Raising a lower bound with cutting planes, one fixed square at a time: the π and unpaired electrons of the radical cation of nitromethane with its C–H7 bond stretched to 2.10 Å

CH₃NO₂⁺, the radical cation of nitromethane (SMILES C[N+](=O)[O-], with its heavy atoms numbered from the left), with its C–H7 bond stretched from 1.10 to 2.10 Å. Bond lengths in Å: N–O3 1.17; N–O4 1.16. We keep 5 electrons in 4 localized ROHF/cc-pVDZ orbitals of the doublet, and freeze the other 26. Filled in the mean field: 1 = p(O3), 2 = π(N–O4). Half filled: 3 = p′(O3). Empty: 4 = π*(O3–N–O4).

Let a_p and b_p remove an up and a down electron from orbital p, and E_pq = a_p†a_q + b_p†b_q. Then H = Σ h_pq E_pq + ½ Σ (pq|rs) (E_pq E_rs − δ_qr E_ps) is defined by these rounded integrals, with h_pq = h_qp and (pq|rs) = (qp|rs) = (rs|pq). Any others are set to zero. That can drop small repulsion integrals, apart from their mean field, which we add to h. With that and the rounding, this H is only a model of the active space. Energies are in millihartree.
h11 = −2923, h22 = −2464, h33 = −2799, h44 = −2200, h12 = −142, h13 = −5, h14 = −117, h23 = −7, h24 = 164, h34 = 11
(11|11) = 722, (11|22) = 323, (11|33) = 650, (11|44) = 420, (22|22) = 611, (22|33) = 301, (22|44) = 554, (33|33) = 719, (33|44) = 387, (44|44) = 570
(12|12) = 20, (13|13) = 32, (14|14) = 83, (23|23) = 2, (24|24) = 169, (34|34) = 7
(11|12) = 17, (11|13) = 2, (11|14) = 129, (11|23) = 2, (11|24) = −76, (11|34) = −5, (22|12) = −12, (22|14) = −88, (22|23) = 3, (22|24) = 50, (33|12) = 13, (33|13) = 2, (33|14) = 116, (33|24) = −67, (33|34) = −6, (44|12) = 12, (44|14) = −57, (44|23) = 2, (44|24) = −28, (44|34) = −2
(12|14) = −5, (12|24) = −54, (13|34) = 12, (14|24) = −9, (14|34) = −2

E₀ is the lowest energy of this finite-basis H for 5 electrons with total spin 1/2. ⟨H⟩ is linear in the moments γ_pq = ⟨E_pq⟩ and Γ(pq|rs) = ⟨E_pq E_rs⟩ − δ_qr γ_ps, the spin-free one- and two-electron reduced density matrices (RDMs). As H is real, we can take the state to be real, with γ_pq = γ_qp and Γ(pq|rs) = Γ(rs|pq) = Γ(qp|sr). Minimizing ⟨H⟩ over all values of the moments that meet a chosen set of necessary conditions is a semidefinite program, and gives a lower bound (the variational 2-RDM method, or bootstrap).

Our operators are the excitations E_pq, the triplet excitations M_pq = √6 b_p†a_q, the singlet pairs S_pq = b_q a_p + b_p a_q, the triplet pairs T_pq = √6 a_q a_p, the hole pairs S† and T†, and c_p = √2 a_p and c†. The square roots only clear fractions. Averaging a state over all directions of its spin leaves γ and Γ unchanged, so we always do so, for trial states too. Then γ and Γ determine the averages of our operators' products, through ⟨a_p†a_q⟩ = γ_pq/2, ⟨a_p†b_r†b_s a_q⟩ = [2Γ(pq|rs) + Γ(ps|rq)]/6 and ⟨a_p†a_r†a_s a_q⟩ = [Γ(pq|rs) − Γ(ps|rq)]/6, and the same with a and b exchanged.

The N-representability conditions that we impose are:
- Sum rules, two for the number of electrons and one for the total spin: Σ γ_pp = 5, Σ_r Γ(pq|rr) = 4γ_pq and Σ Γ(pq|qp) = −4.
- The square O†O has ⟨O†O⟩ ≥ 0 for every real combination O of the operators in a chosen basis, so that their moment matrix ⟨A†B⟩ is positive semidefinite. It has a block for each type of operator, and the constant 1 counts as type E. Complete blocks give the P (S, T), Q (S†, T†) and G (E, M) conditions.

For a cubic operator O, the three-body terms cancel in the anticommutator {O†, O} = O†O + OO†, which we take as its square. So ⟨{O†, O}⟩ ≥ 0 is one more condition on the same moments (Erdahl). Cubic operators in the basis get blocks of their own, with entries ⟨{A†, B}⟩. The blocks Ec and Ma hold the products E_pq c_r (spin 1/2) and M_pq a_r (spin 3/2), and if complete they give the T2 condition. Sc and Ta hold S_pq c_r (spin 1/2) and T_pq a_r (spin 3/2), and give T1. Not all are independent, as S_pq c_r + S_qr c_p + S_rp c_q = 0.

This H is small enough to diagonalize, so we do that first. To make a trial state, we take the main kets of the exact lowest state, and optimize and round their amplitudes. This trial state, which we don't normalize, gives an upper bound. In its kets, pq creates the singlet pair a_p†b_q† + a_q†b_p†, pp creates a_p†b_p†, and a lone p creates a_p†.
ψ = 200|11 22 3⟩ − 37|11 44 3⟩ − 12|22 44 3⟩ − 7|11 24 3⟩ − 7|12 44 3⟩ + 6|22 34 1⟩ − 3|11 34 2⟩ + 3|14 22 3⟩
Its energy is U ≈ −9157.721, and its correlation energy, counted from its first ket, is 38. The orbitals hold 1.99, 1.93, 1.00 and 0.08 electrons. By the gap we mean U minus the lower bound, and by a gain or loss a rise or fall of the lower bound. We also use E₀ to judge our progress and decide when to stop.

We start with every linear and quadratic operator in the basis. The bound is then −9162.05.

Instead of enlarging the basis, we now add cutting planes: single conditions ⟨{O†, O}⟩ ≥ 0, in which O has up to 5 terms with fixed coefficients. The most violated cut on a few operators is the lowest eigenvector of their moment matrix at the minimizer. We also try 1 − θ times that matrix plus θ times the trial state's, which favours an O that nearly annihilates ψ. The eigenvectors are scaled and rounded to integers.

If the square averages to −v at the minimizer and to s in ψ, then moving the minimizer a fraction v/(v + s) of the way to ψ satisfies the cut. So its gain has the ceiling gap × v/(v + s). At each step we search the cubic operators for small sets that give a violated cut, and shortlist up to ten by cheap estimates that use ψ. We make their cuts for θ = 0, 0.5, 0.8 and 0.95, and discard any that the minimizer satisfies. We try the rest by solving again, and keep the best. Those that we show or work through are picked afterwards: the winner, and a random sample that favours cuts from the same set. Choices are made before rounding, and ties or very near ties are broken arbitrarily. Gains, losses and computed bounds follow from the rounded gaps, so a very small gain or loss shows as zero. Moments, matrix entries, weights and other diagnostics are each rounded from unrounded values, so they can disagree in the last digits, or show as zero when small. Numbers are computed in floating point unless they are called proved. Proved bounds are rounded outwards, and the windows between them come from the printed numbers, as do percentages. By the minimizer we mean the optimal moments, taken near their analytic centre if they aren't unique.

The dual solution is a certificate: it writes ⟨H⟩ as the bound plus nonnegative terms, such as weighted squares. A term's slack is its value in ψ, so the slacks add up to the gap and show where the bound, or ψ, falls short. In a tight certificate, an operator's square can therefore have a large weight only if the operator nearly annihilates ψ. A certificate's split into squares isn't unique, so squares that we quote in different places can come from different splits.

Step 1. The gap is 4.33. We try 21 cuts, and show 8.
Slack in each block or other part of the certificate, leaving out any that rounds to zero: E 1.40, M 0.79, S 0.65, S† 0.79, T† 0.70.
Terms with most slack, taking at most one from each block: the square of E14 − 0.96 E22 − 0.92 E44 + 2.21 + … with weight 110 has 1.3; the square of T13† + 0.23 T23† + 0.05 T34† + … with weight 71 has 0.7.
The minimizer has γ14 = −0.04 (0.00 in ψ; coefficient −234 in ⟨H⟩, counting every term with this moment) and γ11 = 1.94 (1.99 in ψ). For A = M12a4, B = M42a4 and C = M41a2,
⟨{A†, A}⟩ = 3γ11 − 2Γ(11|22) − 2Γ(11|44) − Γ(12|21) − Γ(14|41) + Γ(22|44) − Γ(24|42) = 0.065
⟨{A†, B}⟩ = 3γ14 − Γ(12|24) − 2Γ(14|22) − 3Γ(14|44) = −0.0545, ⟨{B†, B}⟩ = 3γ44 − Γ(22|44) − 2Γ(24|42) − 3Γ(44|44) = 0.020
⟨{A†, C}⟩ = 3Γ(14|14) = −0.566, ⟨{B†, C}⟩ = Γ(12|24) − Γ(14|22) + 3Γ(14|44) = 0.10, ⟨{C†, C}⟩ = 3γ44 + Γ(11|22) − 2Γ(11|44) − Γ(12|21) − Γ(14|41) − 2Γ(22|44) − Γ(24|42) = 5.62
In ψ, these entries are 0.024; 0, 0.005; −0.345, 0, 5.75.
θ | O | ⟨{O†, O}⟩ | in ψ | ceiling | gain
0 | 10A + 9B + C | −5.6 | 1.7 | 3.3 | 1.00
0.5 | 12A + 11B + C | −8.4 | 1.5 | 3.7 | 1.11
0.8 | 13A + 12B + C | −10 | 1.6 | 3.7 | 1.11
0.95 | 15A + 10B + C | −9.1 | 1.3 | 3.8 | 0.95
0.8 | 20 E43c4 + 10 E44c3 + E13c4 + E41c3 + E43c1 | −16 | 1.0 | 4.1 | 0.23
0.8 | 27 M12a4 + 20 M42a4 + 2 M41a2 − M32a3 | −43 | 3.7 | 4.0 | 1.53
0 | 11 M41a4 − M33a4 | −3.4 | 2.2 | 2.63 | 0.57
0.5 | 15 S34c2 − 12 S23c4 + 2 S13c2 + S22c3 | −18 | 8.6 | 2.93 | 0.38
We keep the square of 27 M12a4 + 20 M42a4 + 2 M41a2 − M32a3. To see why M12a4 and M41a2 go together, note that M12a4|22 44 3⟩ = M41a2|11 22 3⟩. These kets have amplitudes −12 and 200 in ψ, so they cancel in M12a4 + 0.06 M41a2. Its square averages to 0.0032 in ψ, against 0.024 for M12a4 alone.

Step 2. The gap is 2.798. We try 18 cuts, and show 7.
Slack by part: E 0.82, M 0.26, S 0.29, S† 0.54, T† 0.68, cuts 0.21.
Terms with most slack: the square of T13† + 0.24 T23† + 0.04 T34† + … with weight 74 has 0.7; the square of E14 − 0.71 E22 − 0.66 E44 + 1.63 + … with weight 107 has 0.7.
The minimizer has Γ(22|22) = 1.893 (1.926 in ψ) and γ44 = 0.092 (0.080 in ψ). For A = S22c4 and B = S11c4,
⟨{A†, A}⟩ = 8 − 8γ22 − 4γ44 + 4Γ(22|22) + 4Γ(22|44) = 0.0426
⟨{A†, B}⟩ = 4Γ(12|12) = 0.1212, ⟨{B†, B}⟩ = 8 − 8γ11 − 4γ44 + 4Γ(11|11) + 4Γ(11|44) = 0.2445
In ψ, these entries are 0.0328; 0.085, 0.269.
θ | O | ⟨{O†, O}⟩ | in ψ | ceiling | gain
0 | 2A − B | −0.070 | 0.060 | 1.51 | 0.063
0.5 | 5A − 2B | −0.38 | 0.20 | 1.83 | 0.062
0.8 | 3A − B | −0.10 | 0.054 | 1.82 | 0.039
0.95 | 18 M41a4 − 14 M42a4 − 8 M12a4 − M33a4 | −1.8 | 1.7 | 1.44 | 0.010
0.5 | 18 S22c4 + 10 S14c2 − 9 S44c2 − 6 S11c4 − S11c2 | −13 | 3.9 | 2.15 | 0.471
0 | 2 S22c4 − S11c4 − S24c1 | −0.12 | 0.050 | 1.98 | 0.129
0.5 | 13 S23c4 − 4 S34c2 − S13c2 − S22c3 | −4.0 | 4.4 | 1.33 | 0.017
We keep the square of 18 S22c4 + 10 S14c2 − 9 S44c2 − 6 S11c4 − S11c2. Note that S44c2|22 44 3⟩ = S11c2|11 22 3⟩. These kets have amplitudes −12 and 200 in ψ, so they cancel in S44c2 + 0.06 S11c2. Its square averages to 0.0094 in ψ, against 0.037 for S44c2 alone.

Step 3. The gap is 2.327. We try 24 cuts, and show 7.
The minimizer has γ33 = 1.04 (1.00 in ψ) and Γ(34|43) = −0.067 (−0.040 in ψ; coefficient 7 in ⟨H⟩). For A = S34c2 and B = S13c2,
⟨{A†, A}⟩ = 4 − 2γ22 − 2γ33 − 2γ44 + Γ(22|33) + Γ(22|44) + 2Γ(33|44) + 2Γ(34|43) = 0.0027
⟨{A†, B}⟩ = −2γ14 + 2Γ(13|34) + Γ(14|22) + 2Γ(14|33) = −0.234, ⟨{B†, B}⟩ = 4 − 2γ11 − 2γ22 − 2γ33 + Γ(11|22) + 2Γ(11|33) + 2Γ(13|31) + Γ(22|33) = 1.92
In ψ, these entries are 0.013; −0.093, 1.92.
θ | O | ⟨{O†, O}⟩ | in ψ | ceiling | gain
0 | 7A + B | −1.2 | 1.3 | 1.12 | 0.013
0.5 | 10A + B | −2.5 | 1.4 | 1.49 | 0.013
0.8 | 13A + B | −3.7 | 1.7 | 1.59 | 0.011
0.95 | 15A + B | −4.5 | 2.1 | 1.59 | 0.009
0.5 | 22 M12a4 + 15 M11a4 + 7 M11a2 + 2 M41a2 − M31a3 | −7.8 | 2.6 | 1.75 | 0.114
0.95 | 40 M12a4 + 18 M11a4 − 14 M22a4 + 4 M41a2 − M32a3 | −6.3 | 2.9 | 1.59 | 0.019
0.5 | 21 S44c2 − 12 S14c2 + 11 S44c1 + 3 S22c1 + 2 S11c2 | −17 | 1.6 | 2.13 | 0.421
We keep the square of 21 S44c2 − 12 S14c2 + 11 S44c1 + 3 S22c1 + 2 S11c2. Note that S44c1|11 44 3⟩ = S22c1|11 22 3⟩. These kets have amplitudes −37 and 200 in ψ, so they cancel in S44c1 + 0.18 S22c1. Its square averages to 0.010 in ψ, against 0.27 for S44c1 alone.

Step 4. The gap is 1.906. We try 21 cuts, and show 8.
Terms with most slack: the square of T13† + 0.26 T23† − 0.04 T14† + 0.03 T34† + … with weight 57 has 0.48; the square of S22c4 + 0.56 S14c2 − 0.5 S44c2 − 0.33 S11c4 + … with weight 30 has 0.37; the square of S13† + 0.19 S23† + 0.08 S34† + 0.07 S11† + … with weight 85 has 0.37.
The minimizer has Γ(34|43) = −0.068 (−0.040 in ψ; coefficient 7 in ⟨H⟩). For A = E43c4, B = E44c3 and C = E13c4,
⟨{A†, A}⟩ = 2γ44 + Γ(33|44) + 2Γ(34|43) − Γ(44|44) = 0.051
⟨{A†, B}⟩ = −γ44 − Γ(44|44) = −0.1676, ⟨{B†, B}⟩ = 2γ44 + 2Γ(44|44) = 0.335
⟨{A†, C}⟩ = 2γ14 + 2Γ(13|34) − Γ(14|44) = −0.198, ⟨{B†, C}⟩ = −γ14 − Γ(13|34) − Γ(14|44) = 0.10, ⟨{C†, C}⟩ = 2γ11 − Γ(11|44) + 2Γ(13|31) + Γ(33|44) = 1.92
In ψ, these entries are 0.0842; −0.1575, 0.315; −0.093, 0.05, 1.93.
θ | O | ⟨{O†, O}⟩ | in ψ | ceiling | gain
0 | 9A + 4B + C | −3.4 | 1.2 | 1.41 | 0.075
0.5 | 13A + 6B + C | −7.5 | 1.1 | 1.66 | 0.082
0.8 | 17A + 8B + C | −13 | 1.2 | 1.74 | 0.080
0.95 | 21A + 10B + C | −19 | 1.5 | 1.77 | 0.077
0 | 8 E34c2 + E31c2 | −2.3 | 1.3 | 1.22 | 0.058
0.5 | 23 M41a4 − 21 M42a4 − 11 M12a4 − 2 M33a4 + M32a3 | −10 | 6.4 | 1.16 | 0.182
0.95 | 17 S34c2 + 5 S24c3 + S13c2 | −5.7 | 2.2 | 1.38 | 0.085
0.8 | 13 S34c2 + S13c2 | −7.5 | 1.7 | 1.55 | 0.081
We keep the square of 23 M41a4 − 21 M42a4 − 11 M12a4 − 2 M33a4 + M32a3. Since M12a4 puts an electron into the nearly full p(O3), and its adjoint puts an electron into the nearly full π(N–O4), both nearly annihilate ψ, and its square averages to only 0.024 there.

Step 5. The gap is 1.724. We try 21 cuts, and show 7.
Slack by part: E 0.14, M 0.10, S 0.09, S† 0.32, T† 0.40, cuts 0.67.
The minimizer has Γ(11|22) = 3.817 (3.842 in ψ) and γ14 = −0.010 (−0.002 in ψ; coefficient −234 in ⟨H⟩). For A = S14c2, B = S24c1, C = S44c1 and D = S44c2,
⟨{A†, A}⟩ = 4 − 2γ11 − 2γ22 − 2γ44 + Γ(11|22) + 2Γ(11|44) + 2Γ(14|41) + Γ(22|44) = 0.004
⟨{A†, B}⟩ = −2 + γ11 + γ22 + γ44 − Γ(11|44) + Γ(12|21) − Γ(14|41) − Γ(22|44) − Γ(24|42) = 0.0031, ⟨{B†, B}⟩ = 4 − 2γ11 − 2γ22 − 2γ44 + Γ(11|22) + Γ(11|44) + 2Γ(22|44) + 2Γ(24|42) = 0.008
⟨{A†, C}⟩ = 2γ24 + 2Γ(12|41) − 2Γ(24|44) = −0.029, ⟨{B†, C}⟩ = −4γ24 + 2Γ(11|24) + 4Γ(24|44) = 0.044, ⟨{C†, C}⟩ = 8 − 4γ11 − 8γ44 + 4Γ(11|44) + 4Γ(44|44) = 0.28
⟨{A†, D}⟩ = −4γ14 + 2Γ(14|22) + 4Γ(14|44) = 0.004, ⟨{B†, D}⟩ = 2γ14 + 2Γ(12|24) − 2Γ(14|44) = 0.005, ⟨{C†, D}⟩ = −4γ12 + 4Γ(12|44) = 0.058, ⟨{D†, D}⟩ = 8 − 4γ22 − 8γ44 + 4Γ(22|44) + 4Γ(44|44) = 0.05
In ψ, these entries are 0.0041; −0.00055, 0.00944; −0.0195, 0.039, 0.272; −0.0037, 0.0074, 0.0657, 0.037.
θ | O | ⟨{O†, O}⟩ | in ψ | ceiling | gain
0 | 3A − 3B + C − D | −0.17 | 0.025 | 1.50 | 0.196
0.8 | 8A − 7B + 2C − 2D | −1.0 | 0.11 | 1.55 | 0.201
0.95 | 9A − 8B + 2C − D | −1.1 | 0.11 | 1.57 | 0.137
0.8 | 24 M12a4 + 9 M11a4 + 9 M21a4 + 7 M11a2 − M32a3 | −5.5 | 0.51 | 1.58 | 0.162
0.95 | 28 M12a4 + 9 M21a4 + 5 M11a2 − M32a3 | −0.46 | 0.66 | 0.71 | 0.000
0.8 | 5 S14c2 − 5 S24c1 + 3 S22c4 − S11c4 + S44c1 | −0.56 | 0.041 | 1.61 | 0.152
0 | 4 S14c2 − 4 S24c1 + S44c1 | −0.21 | 0.038 | 1.46 | 0.082
We keep the square of 8 S14c2 − 7 S24c1 + 2 S44c1 − 2 S44c2. Since S44c2 takes an electron from the nearly empty π*(O3–N–O4), and its adjoint puts an electron into the nearly full π(N–O4), both nearly annihilate ψ, and its square averages to only 0.037 there.

Step 6. The gap is 1.523. We try 17 cuts, and show 8.
The minimizer has Γ(34|43) = −0.065 (−0.040 in ψ; coefficient 7 in ⟨H⟩) and γ33 = 1.010 (1.000 in ψ). For A = S34c2 and B = S13c2,
⟨{A†, A}⟩ = 4 − 2γ22 − 2γ33 − 2γ44 + Γ(22|33) + Γ(22|44) + 2Γ(33|44) + 2Γ(34|43) = −0.0254
⟨{A†, B}⟩ = −2γ14 + 2Γ(13|34) + Γ(14|22) + 2Γ(14|33) = −0.17, ⟨{B†, B}⟩ = 4 − 2γ11 − 2γ22 − 2γ33 + Γ(11|22) + 2Γ(11|33) + 2Γ(13|31) + Γ(22|33) = 1.92
In ψ, these entries are 0.0132; −0.093, 1.92.
θ | O | ⟨{O†, O}⟩ | in ψ | ceiling | gain
0 | 9A + B | −3.2 | 1.3 | 1.08 | 0.018
0.5 | 11A + B | −4.9 | 1.5 | 1.17 | 0.018
0.8 | 13A + B | −6.8 | 1.7 | 1.22 | 0.018
0.95 | 15A + B | −8.9 | 2.1 | 1.23 | 0.018
0.8 | 18 E43c4 + 9 E44c3 + E13c4 | −13 | 1.2 | 1.39 | 0.018
0.5 | 11 E34c2 + E31c2 | −4.3 | 1.5 | 1.13 | 0.015
0.8 | 2 E43c4 + E44c3 | −0.13 | 0.022 | 1.30 | 0.012
0 | 7 S34c2 − 4 S24c3 + S13c2 | −3.8 | 1.6 | 1.07 | 0.016
We keep the square of 11 S34c2 + S13c2. Note that S34c2|22 34 1⟩ = −2 S13c2|11 22 3⟩ and S34c2|14 22 3⟩ = S13c2|11 22 3⟩. In ψ, |22 34 1⟩, |14 22 3⟩ and |11 22 3⟩ have amplitudes 6, 3 and 200, so they cancel in S34c2 + 0.045 S13c2. Its square averages to 0.0087 in ψ, against 0.013 for S34c2 alone.

Step 7. The gap is 1.505. We try 17 cuts, and show 6.
The minimizer has Γ(11|11) = 1.971 (1.986 in ψ). For A = S22c4, B = S11c4 and C = S24c1,
⟨{A†, A}⟩ = 8 − 8γ22 − 4γ44 + 4Γ(22|22) + 4Γ(22|44) = 0.0299
⟨{A†, B}⟩ = 4Γ(12|12) = 0.08704, ⟨{B†, B}⟩ = 8 − 8γ11 − 4γ44 + 4Γ(11|11) + 4Γ(11|44) = 0.25276
⟨{A†, C}⟩ = 2γ12 − 2Γ(12|22) + 2Γ(14|42) = −0.00689, ⟨{B†, C}⟩ = 2γ12 − 2Γ(11|12) − 2Γ(12|44) − 2Γ(14|42) = −0.02866, ⟨{C†, C}⟩ = 4 − 2γ11 − 2γ22 − 2γ44 + Γ(11|22) + Γ(11|44) + 2Γ(22|44) + 2Γ(24|42) = 0.0096
In ψ, these entries are 0.03278; 0.0851, 0.2695; −0.00805, −0.0261, 0.0094.
θ | O | ⟨{O†, O}⟩ | in ψ | ceiling | gain
0 | 5A − 2B − 2C | −0.035 | 0.19 | 0.234 | 0.010
0.8 | 3A − B − C | −0.0068 | 0.059 | 0.156 | 0.003
0.8 | 26 M12a4 + 10 M21a4 + 9 M11a4 + 5 M11a2 − M32a3 | −4.8 | 0.33 | 1.41 | 0.118
0 | 16 M12a4 + 6 M11a4 + 6 M21a4 − M32a3 | −1.3 | 0.83 | 0.92 | 0.047
0 | 8 S34c2 − 3 S33c2 − 2 S22c4 + 2 S44c2 + S13c2 | −0.83 | 1.6 | 0.51 | 0.010
0.8 | 17 S14c2 + 5 S22c4 − 3 S44c2 − 2 S34c2 + 2 S44c1 | −0.85 | 0.16 | 1.27 | 0.015
We keep the square of 26 M12a4 + 10 M21a4 + 9 M11a4 + 5 M11a2 − M32a3.

Step 8. The gap is 1.387. We try 18 cuts, and show 7.
Terms with most slack: the square of T13† + 0.29 T23† − 0.04 T14† − 0.04 T24† + … with weight 31 has 0.26; the square of S22c4 + 0.56 S14c2 − 0.5 S44c2 − 0.33 S11c4 + … with weight 19 has 0.23; the square of S13† + 0.16 S23† + 0.12 S22† + 0.1 S11† + … with weight 59 has 0.20.
The minimizer has Γ(11|22) = 3.812 (3.842 in ψ). For A = S12c4, B = S22c4 and C = S44c2,
⟨{A†, A}⟩ = 4 − 2γ11 − 2γ22 − 2γ44 + 2Γ(11|22) + Γ(11|44) + 2Γ(12|21) + Γ(22|44) = 0.0093
⟨{A†, B}⟩ = −4γ12 + 4Γ(12|22) + 2Γ(12|44) = 0.0167, ⟨{B†, B}⟩ = 8 − 8γ22 − 4γ44 + 4Γ(22|22) + 4Γ(22|44) = 0.0276
⟨{A†, C}⟩ = 2γ14 − 2Γ(12|24) − 2Γ(14|22) − 2Γ(14|44) = −0.0074, ⟨{B†, C}⟩ = 4γ24 − 4Γ(22|24) − 4Γ(24|44) = 0.005, ⟨{C†, C}⟩ = 8 − 4γ22 − 8γ44 + 4Γ(22|44) + 4Γ(44|44) = 0.04
In ψ, these entries are 0.01246; 0.0174, 0.0328; −0.0037, 0, 0.037.
θ | O | ⟨{O†, O}⟩ | in ψ | ceiling | gain
0 | 5A − 3B + C | −0.084 | 0.085 | 0.69 | 0.013
0.95 | 7A − 4B + C | −0.14 | 0.15 | 0.67 | 0.009
0 | 17 M41a4 − 5 M12a4 − 4 M11a4 + 4 M32a4 − M33a4 | −0.73 | 2.0 | 0.37 | 0.006
0 | 11 M42a4 − 10 M41a4 − 8 M32a4 + 4 M12a4 + M33a4 | −1.7 | 2.4 | 0.58 | 0.008
0.5 | 5 S12c4 − S11c4 | −0.050 | 0.072 | 0.57 | 0.007
0.8 | 15 S34c2 − 3 S34c1 − 2 S33c2 + S13c2 + S44c2 | −1.6 | 1.3 | 0.77 | 0.006
0.5 | 6 S14c2 + 2 S22c4 − 2 S34c2 − 2 S44c2 + S44c1 | −0.29 | 0.12 | 0.98 | 0.027
We keep the square of 6 S14c2 + 2 S22c4 − 2 S34c2 − 2 S44c2 + S44c1.

Step 9. The gap is 1.360. We try 20 cuts, and show 7.
The minimizer has Γ(22|22) = 1.917 (1.926 in ψ). For A = S22c4, B = S11c4 and C = S22c3,
⟨{A†, A}⟩ = 8 − 8γ22 − 4γ44 + 4Γ(22|22) + 4Γ(22|44) = 0.0262
⟨{A†, B}⟩ = 4Γ(12|12) = 0.08464, ⟨{B†, B}⟩ = 8 − 8γ11 − 4γ44 + 4Γ(11|11) + 4Γ(11|44) = 0.2566
⟨{A†, C}⟩ = −4γ34 + 4Γ(22|34) = −0.0894, ⟨{B†, C}⟩ = 0, ⟨{C†, C}⟩ = 8 − 8γ22 − 4γ33 + 4Γ(22|22) + 4Γ(22|33) = 4.00
In ψ, these entries are 0.0328; 0.0851, 0.2695; 0, 0, 3.98.
θ | O | ⟨{O†, O}⟩ | in ψ | ceiling | gain
0 | 34A − 11B + C | −4.1 | 11 | 0.37 | 0.008
0.5 | 40A − 13B | −2.7 | 9.5 | 0.30 | 0.003
0.8 | 3A − B | −0.015 | 0.054 | 0.30 | 0.003
0.8 | 22 M41a4 − 9 M11a4 − 9 M43a4 − M33a4 | −2.7 | 3.4 | 0.60 | 0.013
0.95 | 40 S22c4 − 13 S11c4 − 2 S44c2 | −2.8 | 10 | 0.30 | 0.003
0.5 | 19 S12c4 − 11 S22c4 − 6 S34c2 − 4 S44c1 − S22c1 | −2.4 | 1.3 | 0.88 | 0.026
0.8 | 24 S14c2 + 12 S34c2 + S13c2 | −0.93 | 4.0 | 0.257 | 0.002
We keep the square of 19 S12c4 − 11 S22c4 − 6 S34c2 − 4 S44c1 − S22c1.

Step 10. The gap is 1.334. We try 16 cuts, and show 7.
The minimizer has Γ(22|22) = 1.916 (1.926 in ψ). For A = S22c4, B = S11c4 and C = S22c3,
⟨{A†, A}⟩ = 8 − 8γ22 − 4γ44 + 4Γ(22|22) + 4Γ(22|44) = 0.02834
⟨{A†, B}⟩ = 4Γ(12|12) = 0.08552, ⟨{B†, B}⟩ = 8 − 8γ11 − 4γ44 + 4Γ(11|11) + 4Γ(11|44) = 0.2525
⟨{A†, C}⟩ = −4γ34 + 4Γ(22|34) = −0.107, ⟨{B†, C}⟩ = 0, ⟨{C†, C}⟩ = 8 − 8γ22 − 4γ33 + 4Γ(22|22) + 4Γ(22|33) = 3.99
In ψ, these entries are 0.03278; 0.0851, 0.2695; 0, 0, 3.98.
θ | O | ⟨{O†, O}⟩ | in ψ | ceiling | gain
0 | 30A − 10B + C | −3.0 | 9.4 | 0.32 | 0.006
0.5 | 40A − 13B + C | −5.5 | 13 | 0.40 | 0.007
0.8 | 3A − B | −0.0056 | 0.054 | 0.125 | 0.000
0 | 24 M43a4 − 21 M41a4 + 5 M11a4 + 2 M33a4 − M42a3 | −10 | 10 | 0.67 | 0.012
0 | 12 M41a4 − 11 M43a4 − 3 M11a4 − M33a4 | −2.4 | 3.0 | 0.59 | 0.011
0.5 | 12 S12c4 + 11 S22c4 − 6 S11c4 | −0.85 | 1.5 | 0.48 | 0.008
0 | 5 S22c4 + 4 S12c4 − 4 S24c1 − 3 S11c4 + S44c1 | −0.31 | 0.25 | 0.74 | 0.024
We keep the square of 5 S22c4 + 4 S12c4 − 4 S24c1 − 3 S11c4 + S44c1.

Step 11. The gap is 1.310. We try 19 cuts, and show 8.
The minimizer has γ13 = 0.08 (0.00 in ψ; coefficient −10 in ⟨H⟩). For A = S34c2, B = S14c2, C = S34c1 and D = S13c2,
⟨{A†, A}⟩ = 4 − 2γ22 − 2γ33 − 2γ44 + Γ(22|33) + Γ(22|44) + 2Γ(33|44) + 2Γ(34|43) = 0.01637
⟨{A†, B}⟩ = −2γ13 + Γ(13|22) + 2Γ(13|44) + 2Γ(14|43) = −0.00473, ⟨{B†, B}⟩ = 4 − 2γ11 − 2γ22 − 2γ44 + Γ(11|22) + 2Γ(11|44) + 2Γ(14|41) + Γ(22|44) = 0.00773
⟨{A†, C}⟩ = −2γ12 + Γ(12|33) + Γ(12|44) = 0.0172, ⟨{B†, C}⟩ = γ23 + Γ(12|31) − Γ(23|44) − Γ(24|43) = −0.0033, ⟨{C†, C}⟩ = 4 − 2γ11 − 2γ33 − 2γ44 + Γ(11|33) + Γ(11|44) + 2Γ(33|44) + 2Γ(34|43) = 0.076
⟨{A†, D}⟩ = −2γ14 + 2Γ(13|34) + Γ(14|22) + 2Γ(14|33) = −0.1774, ⟨{B†, D}⟩ = −2γ34 + 2Γ(11|34) + 2Γ(13|41) + Γ(22|34) = −0.0307, ⟨{C†, D}⟩ = γ24 + Γ(12|41) − Γ(23|34) − Γ(24|33) = −0.014, ⟨{D†, D}⟩ = 4 − 2γ11 − 2γ22 − 2γ33 + Γ(11|22) + 2Γ(11|33) + 2Γ(13|31) + Γ(22|33) = 1.92
In ψ, these entries are 0.0132; 0, 0.0041; 0.0164, 0, 0.072; −0.093, 0, −0.006, 1.92.
θ | O | ⟨{O†, O}⟩ | in ψ | ceiling | gain
0 | 10A + 5B − 2C + D | −0.84 | 1.1 | 0.57 | 0.001
0.5 | 12A + 6B − 2C + D | −1.1 | 1.3 | 0.60 | 0.001
0.8 | 14A + 9B − 3C + D | −1.5 | 1.5 | 0.66 | 0.001
0.95 | 22B + 14A − 3C + D | −0.60 | 3.2 | 0.207 | 0.000
0.5 | 18 M41a4 − 8 M43a4 − 5 M11a4 − 5 M12a4 − M33a4 | −2.0 | 2.3 | 0.61 | 0.014
0.5 | 17 M41a4 − 11 M43a4 − 5 M11a4 − M33a4 | −1.8 | 3.2 | 0.47 | 0.007
0.8 | 14 S22c4 − 5 S11c4 + 5 S44c1 + S22c1 − S23c4 | −0.25 | 1.2 | 0.226 | 0.001
0.8 | 21 S14c2 + 12 S34c2 + S13c2 + S13c4 + S23c4 | −0.23 | 3.2 | 0.088 | 0.000
We keep the square of 18 M41a4 − 8 M43a4 − 5 M11a4 − 5 M12a4 − M33a4.

Step 12, showing only what we keep:
step | gap | θ | O | ⟨{O†, O}⟩ | in ψ | ceiling | gain
12 | 1.296 | 0.8 | 21 S22c4 + 12 S34c2 − 10 S24c1 − 8 S11c4 + S13c2 | −4.7 | 4.8 | 0.64 | 0.011

With 12 cuts, the bound is −9159.006 and the gap is 1.285. We stop here, because our limited search finds no candidate that gains much, though a wider one might. These are the cuts' weights in the final certificate, and what each is now worth:
step | gain when added | weight now | loss if removed now
1 | 1.53 | 0 | 0.000
2 | 0.471 | 0.035 | 0.095
3 | 0.421 | 0.082 | 0.598
4 | 0.182 | 0.020 | 0.133
5 | 0.201 | 0.26 | 0.115
6 | 0.018 | 0 | 0.000
7 | 0.118 | 0.052 | 0.145
8 | 0.027 | 0.45 | 0.075
9 | 0.026 | 0.012 | 0.015
10 | 0.024 | 0.077 | 0.005
11 | 0.014 | 0.019 | 0.024
12 | 0.011 | 0.0042 | 0.011
Putting the cuts' terms into the basis instead (21 more operators), so that the solver can choose the coefficients, leaves a gap of 0.586.

Completing every cubic block would leave a gap of 0.225.

The sum-of-squares certificate for the conditions that we chose, rounded to rational numbers and verified in exact arithmetic, proves E₀ ≥ −9159.006.

With the trial state, we have proved −9159.006 ≤ E₀ ≤ −9157.721, a window of 1.285, or 3.4% of ψ's correlation energy. Our earlier diagonalization gave E₀ ≈ −9157.773, so the lower bound is off by 1.233 and the upper by 0.052.